21 particles with the Gaussian core exp(−2r²) in a periodic 2D cell

21 identical classical particles lie in a periodic cell of area 21, which is a rhombus with cos γ = 1/4. They and their images interact by v(r) = exp(−2r²). Enclose e₀, the least value of the energy per particle e.

Bounds, including those on the frustration, are rounded outwards (lower ones down, upper ones up). Gaps come from the printed bounds.

The edges are 4.657, 4.657, and the wave exp(2πik·x) with indices (n₁ n₂) has k² = q/40.666, where q = 2n₁² + 2n₂² − n₁n₂. Take Ewald's split v = s + w with w = v and s = 0, as this Gaussian is wide, and let a hat denote the Fourier transform. Then e = b + ½ Σ s(r) + ½ Σ m ŵ(k). The first sum is over a particle's partners and images, averaged over particles, and the second over k ≠ 0, with m = |Σ exp(2πik·x)|²/441. The constant is b = [ŵ(0) − w(0)]/2 = 0.285398163. Both sums are nonnegative, so e₀ ≥ 0.2853.

A Bravais lattice fits if its reciprocal basis has integer indices with determinant ±21. The best found are:
basis | q | first three r (partners) | ½ Σ m ŵ | e, at most
(3 −3) (2 5) | 45, 48 | 1.052 (2), 1.086 (4), 1.842 (4) | 0.01595605 | 0.30135422
(4 −1) (1 5) | 38, 47 | 0.967 (2), 1.075 (2), 1.235 (2) | 0.021703 | 0.30711
(4 3) (3 −3) | 38, 45 | 0.967 (2), 1.052 (2), 1.293 (2) | 0.02271 | 0.30811
(2 −3) (5 3) | 32, 53 | 0.887 (2), 1.142 (2), 1.331 (2) | 0.03513 | 0.3206
None of 304 numerical descents beats the first.

Following Delsarte and Yudin, move a function g(x) = Σ g_k cos(2πk·x)/21 from the first sum to the second. Both stay nonnegative if g lies below s summed over images and g_k ≥ −ŵ(k), and the bound rises by [g₀ − g(0)]/2. Linear programs find g, and Taylor bounds on boxes prove the inequality. Gaps are relative to the 0.0160 between b and the upper bound. Unused waves have g_k = 0, so their ½ Σ m ŵ is dropped, which is listed for the best trial on the same scale. The relaxed (dual) optimum can give an unused wave an impossible m ≤ −0.002, and the first with k² < 5.5 is named.
q up to | waves | lower bound | gap | dropped | violated | seconds
12 | 22 | no gain | – | 100% | m(3 −2) = −0.033 | 0.04
27 | 42 | no gain | – | 100% | m(4 4) = −0.0060 | 0.05
45 | 68 | 0.2855 | 99% | 58% | m(5 −1) = −0.043 | 0.6
83 | 138 | 0.3012815 | 0.45% | under 0.1% | m(6 −2) = −0.12 | 0.6 (second of two passes)
128 | 218 | 0.30135398 | 0.0015% | under 0.1% | – | 0.7 (second of two passes)
So 0.30135398 ≤ e₀ ≤ 0.30135422. The smallest gaps also reflect the solver's tolerance, which tightens from row to row.

Some waves of the best certificate, with m averaged over those related by symmetry (uncertified; 0 means zero within the solvers' tolerance):
indices | number | q | k | ŵ | ŵ + g_k | m, relaxed | m, trial
(1 0) | 4 | 2 | 0.222 | 1.23 | 1.07 | 0 | 0
(1 1) | 2 | 3 | 0.272 | 1.09 | 0.940 | 0 | 0
(1 −1) | 2 | 5 | 0.351 | 0.856 | 0.721 | 0 | 0
(3 3) | 2 | 27 | 0.815 | 0.0593 | 0.0217 | 0 | 0
(4 1) | 4 | 30 | 0.859 | 0.0412 | 0.0113 | 0 | 0
(3 −2) | 4 | 32 | 0.887 | 0.0323 | 0.00699 | 0 | 0
(4 0) | 4 | 32 | 0.887 | 0.0323 | 0.00732 | 0 | 0
(4 2) | 4 | 32 | 0.887 | 0.0323 | 0.00531 | 0 | 0
(4 −1) | 4 | 38 | 0.967 | 0.0156 | 1.3×10⁻⁵ | 0 | 0
(4 3) | 4 | 38 | 0.967 | 0.0156 | 1.3×10⁻⁶ | 0 | 0
(3 −3) | 2 | 45 | 1.052 | 0.00668 | 0 | 1 | 1
(5 1) | 4 | 47 | 1.075 | 0.00524 | 7.2×10⁻⁷ | 0 | 0
(4 −2) | 4 | 48 | 1.086 | 0.00464 | 7.3×10⁻⁷ | 0 | 0
(4 4) | 2 | 48 | 1.086 | 0.00464 | 2.4×10⁻⁶ | 0 | 0
(5 2) | 4 | 48 | 1.086 | 0.00464 | 0 | 1 | 1
(5 0) | 4 | 50 | 1.109 | 0.00364 | 8.5×10⁻⁷ | 0 | 0
(5 3) | 4 | 53 | 1.142 | 0.00253 | 3.3×10⁻⁶ | 0 | 0
(5 −1) | 4 | 57 | 1.184 | 0.00156 | 0.00059 | 0 | 0
(4 −3) | 4 | 62 | 1.235 | 0.000849 | 4.8×10⁻⁵ | 0 | 0
(5 4) | 4 | 62 | 1.235 | 0.000849 | 0.00094 | 0 | 0

The infinite triangular crystal has e = 0.30119394. This cell provably frustrates it, by between 0.000160 and 0.000161 per particle.